An angle-dependent inverse-square term in three dimensions

(a) In polar coordinates in three dimensions, let K = −∇² − 1/r + V(θ)/r² with V = 1 + 2 cos²θ + (1/4) cos⁴θ (ħ²/2m = 1). Decide whether K is bounded below, and if so enclose its lowest energy E₀.
(b) As in (a), with V = 1 + 2 cos²θ + 4 cos⁴θ.
(c) As in (a), with V = 1 + 2 cos²θ + 9 cos⁴θ.

Bounds are rounded outwards (lower ones down, upper ones up). Gaps and percentages come from the rounded numbers as printed.

(a) Let Λ be the lowest level of the angular operator H = L² + V. The radial problem has Λ/r², so by Hardy's inequality K is bounded below if Λ > −1/4, and not if Λ < −1/4. The ground state of H has no node, so work among functions of θ alone. The angular Laplacian is Δψ = ψ″ + ψ′ cot θ, with weight sin θ. With c = cos θ ∈ [−1, 1], V = c⁴/4 + 2c² + 1.

For real W(θ), integrating ‖ψ′ + Wψ‖² by parts gives H = A†A + U, with A = d/dθ + W and U = V + div W − W², where div W = W′ + W cot θ. As A†A ≥ 0, Λ ≥ inf U, and a number lies under U if the difference can be written with no negative term. With W = ac sin θ, U = (a² + 1/4)c⁴ + (−a² + 3a + 2)c² + 1 − a, and inf U is largest near a = −0.641. For W = −(2c/3) sin θ,
  div W = 2/3 − 2c² and W² = 4c²/9 − 4c⁴/9
  U = 25c⁴/36 − 4c²/9 + 5/3
  U − 43/27 = 25c⁴/36 − 4c²/9 + 2/27 = (2/3)(c² − 1/3)² + c⁴/36 ≥ 0
so Λ ≥ 43/27 > 1.592592.

Take ψ = 1 − c²/3, so that ψ′ = (2c/3) sin θ. Averaging over the normalized measure, ⟨cⁿ⁺²⟩/⟨cⁿ⟩ = (n + 1)/(n + 3) and odd moments vanish, so ⟨c²⟩ = 1/3, ⟨c⁴⟩ = 1/5, ⟨c⁶⟩ = 1/7 and ⟨c⁸⟩ = 1/9. Then
  norm = ⟨c⁴/9 − 2c²/3 + 1⟩ = 1/45 − 2/9 + 1 = 4/5
  kinetic = ⟨−4c⁴/9 + 4c²/9⟩ = −4/45 + 4/27 = 8/135
  potential = ⟨c⁸/36 + c⁶/18 − 35c⁴/36 + 4c²/3 + 1⟩ = 1/324 + 1/126 − 7/36 + 4/9 + 1 = 715/567
and Λ ≤ (8/135 + 715/567)/(4/5) = 3743/2268 < 1.650353.

So K is bounded below. Its Friedrichs extension has E₀ = −1/(1 + 2√(Λ + 1/4))², which increases with Λ: E₀ ≥ −1/(1 + 2√(199/108))² = −1/(1 + √597/9)² > −0.072464 and E₀ ≤ −1/(1 + 2√(2155/1134))² < −0.070843.

So −0.072464 ≤ E₀ ≤ −0.070843, a gap of 2.3% of the binding energy. Numerically (uncertified) E₀ ≈ −0.0708647. On the same scale the lower bound misses it by 2.3%, and the upper by 0.031%.

(b) With c = cos θ ∈ [−1, 1], V = 4c⁴ + 2c² + 1.

With W = (bc³ + ac) sin θ, U = b²c⁸ + (2ab − b²)c⁶ + (a² − 2ab + 5b + 4)c⁴ + (−a² + 3a − 3b + 2)c² + 1 − a, and inf U is largest near a = −1.08 and b = −0.943. For W = (−11c³/12 − 13c/12) sin θ,
  div W = −55c⁴/12 − c²/2 + 13/12 and W² = −121c⁸/144 − 55c⁶/48 + 13c⁴/16 + 169c²/144
  U = 121c⁸/144 + 55c⁶/48 − 67c⁴/48 + 47c²/144 + 25/12
  U − 25/12 = 121c⁸/144 + 55c⁶/48 − 67c⁴/48 + 47c²/144 = c²(c² − 1/3)²(121c²/144 + 53/432) + (19/12)c²(c² − 4/9)² ≥ 0
so Λ ≥ 25/12 > 2.083333.

Take ψ = 1 − 3c²/5, so that ψ′ = (6c/5) sin θ. Averaging over the normalized measure, ⟨cⁿ⁺²⟩/⟨cⁿ⟩ = (n + 1)/(n + 3) and odd moments vanish, so ⟨c²⟩ = 1/3, ⟨c⁴⟩ = 1/5, ⟨c⁶⟩ = 1/7 and ⟨c⁸⟩ = 1/9. Then
  norm = ⟨9c⁴/25 − 6c²/5 + 1⟩ = 9/125 − 2/5 + 1 = 84/125
  kinetic = ⟨−36c⁴/25 + 36c²/25⟩ = −36/125 + 12/25 = 24/125
  potential = ⟨36c⁸/25 − 102c⁶/25 + 49c⁴/25 + 4c²/5 + 1⟩ = 4/25 − 102/175 + 49/125 + 4/15 + 1 = 3244/2625
and Λ ≤ (24/125 + 3244/2625)/(84/125) = 937/441 < 2.124717.

So K is bounded below. Its Friedrichs extension has E₀ = −1/(1 + 2√(Λ + 1/4))², which increases with Λ: E₀ ≥ −1/(1 + 2√(7/3))² = −1/(1 + 2√21/3)² > −0.060815 and E₀ ≤ −1/(1 + 2√(4189/1764))² < −0.060013.

So −0.060815 ≤ E₀ ≤ −0.060013, a gap of 1.3% of the binding energy. Numerically (uncertified) E₀ ≈ −0.0600344. On the same scale the lower bound misses it by 1.3%, and the upper by 0.036%.

(c) With c = cos θ ∈ [−1, 1], V = 9c⁴ + 2c² + 1.

With W = (bc³ + ac) sin θ, U = b²c⁸ + (2ab − b²)c⁶ + (a² − 2ab + 5b + 9)c⁴ + (−a² + 3a − 3b + 2)c² + 1 − a, and inf U is largest near a = −1.49 and b = −1.80. For W = (−7c³/4 − 3c/2) sin θ,
  div W = −35c⁴/4 + 3c²/4 + 3/2 and W² = −49c⁸/16 − 35c⁶/16 + 3c⁴ + 9c²/4
  U = 49c⁸/16 + 35c⁶/16 − 11c⁴/4 + c²/2 + 5/2
  U − 493/200 = (c² − 2/5)²(49c⁴/16 + 371c²/80 + 27/200) + (67/200)(c² − 1/5)² ≥ 0
so Λ ≥ 493/200 = 2.465.

Take ψ = 1 − 3c²/4, so that ψ′ = (3c/2) sin θ. Averaging over the normalized measure, ⟨cⁿ⁺²⟩/⟨cⁿ⟩ = (n + 1)/(n + 3) and odd moments vanish, so ⟨c²⟩ = 1/3, ⟨c⁴⟩ = 1/5, ⟨c⁶⟩ = 1/7 and ⟨c⁸⟩ = 1/9. Then
  norm = ⟨9c⁴/16 − 3c²/2 + 1⟩ = 9/80 − 1/2 + 1 = 49/80
  kinetic = ⟨−9c⁴/4 + 9c²/4⟩ = −9/20 + 3/4 = 3/10
  potential = ⟨81c⁸/16 − 99c⁶/8 + 105c⁴/16 + c²/2 + 1⟩ = 9/16 − 99/56 + 21/16 + 1/6 + 1 = 107/84
and Λ ≤ (3/10 + 107/84)/(49/80) = 2644/1029 < 2.569485.

So K is bounded below. Its Friedrichs extension has E₀ = −1/(1 + 2√(Λ + 1/4))², which increases with Λ: E₀ ≥ −1/(1 + 2√(543/200))² > −0.054198 and E₀ ≤ −1/(1 + 2√(11605/4116))² < −0.052646.

So −0.054198 ≤ E₀ ≤ −0.052646, a gap of 2.9% of the binding energy. Numerically (uncertified) E₀ ≈ −0.0526978. On the same scale the lower bound misses it by 2.8%, and the upper by 0.098%.